The second light-hole miniband of a GaAs/AlGaAs superlattice with two layers in 14.5 nm

At zero in-plane momentum, a light hole's envelope u(z) has H = −(d/dz) p (d/dz) + V, with p = (38.1/m) meV nm² for a relative mass m. These model layers repeat without end:

layer | material | d (nm) | V (meV) | m
1 | Al0.2Ga0.8As | 2.5 | 100 | 0.11
2 | GaAs | 12 | 0 | 0.09

Enclose miniband 2 for all Bloch vectors, in meV.

All bounds are rounded outwards (lower ones down, upper ones up). Widths, gaps and percentages come from the printed bounds.

A free (Neumann) cut lets u jump, so it can only lower the levels. A hard (Dirichlet) one forces u = 0, and can only raise them. Neither leaves any dependence on the Bloch vector. Cutting all two interfaces leaves boxes with levels V + p(jπ/d)², from j = 0 if free and j = 1 if hard. Here p ≈ 346.4, 423.3 and pπ²/d² ≈ 547.0, 29.01. Rounded outwards, the free levels start 0, 29, 100 and the hard ones 30, 117, 262.

Each level is certified by a count. A layer's solution with end values u and w gives ⟨H − E⟩ = a(u² + w²) − 2buw, where q = √(|E − V|/p), a = pq cot qd and b = pq/sin qd (hyperbolic if E < V). Adding these forms gives an exact Schur complement, a cyclic matrix in which neighbouring interfaces couple by −b (the last by +b if u is antiperiodic). So the levels below E number Σ ⌊qd/π⌋, over layers with E > V, plus that matrix's negative pivots (Wittrick–Williams).

By Floquet theory the bottom of miniband 2 is the second antiperiodic level. At E = 46.4, with p and q unrounded in the later columns:

layer | E − V | q | qd | a | b
1 | −53.6 | 0.3934 | 0.983 | 180.57 | 118.50
2 | 46.4 | 0.3311 | 3.973 | 127.86 | −189.71

From the interface before layer 1, the diagonal is 308.43, 308.43 and the corner entry −308.21. These rounded entries have pivots 308, 0.44, of the same signs as the exact ones, so the count is 1 + 0 = 1 and the bottom is above 46.4.

The top of miniband 2 is the second periodic level. At E = 78.1:

layer | E − V | q | qd | a | b
1 | −21.9 | 0.2515 | 0.629 | 156.33 | 129.82
2 | 78.1 | 0.4295 | 5.154 | −86.02 | −201.15

From the interface before layer 1, the diagonal is 70.31, 70.31 and the corner entry 71.33. These rounded entries have pivots 70.3, −2.1, of the same signs as the exact ones, so the count is 1 + 1 = 2 and the top is below 78.1.

Bisecting on the same count gives the levels for each choice of cut:

cut at | bottom ≥ | top ≤ | excess over the last row's width | time
every interface | 29 | 117 | 179% | –
middle of layer 1 only | 46.44 | 78.03 | none to these digits | 35 ms on average
middle of layer 2 only | 19.4 | 78.1 | 86% | –
no cut | 46.44 | 78.03 | – | 22 ms

With no cut, the bottom is also at most 46.45 and the top at least 78.02, so the width lies in [31.57, 31.59]. Miniband 1 ends in [19.44, 19.45], so the gap below lies in [26.99, 27.01]. Miniband 3 starts in [111.24, 111.25], so the gap above lies in [33.21, 33.23].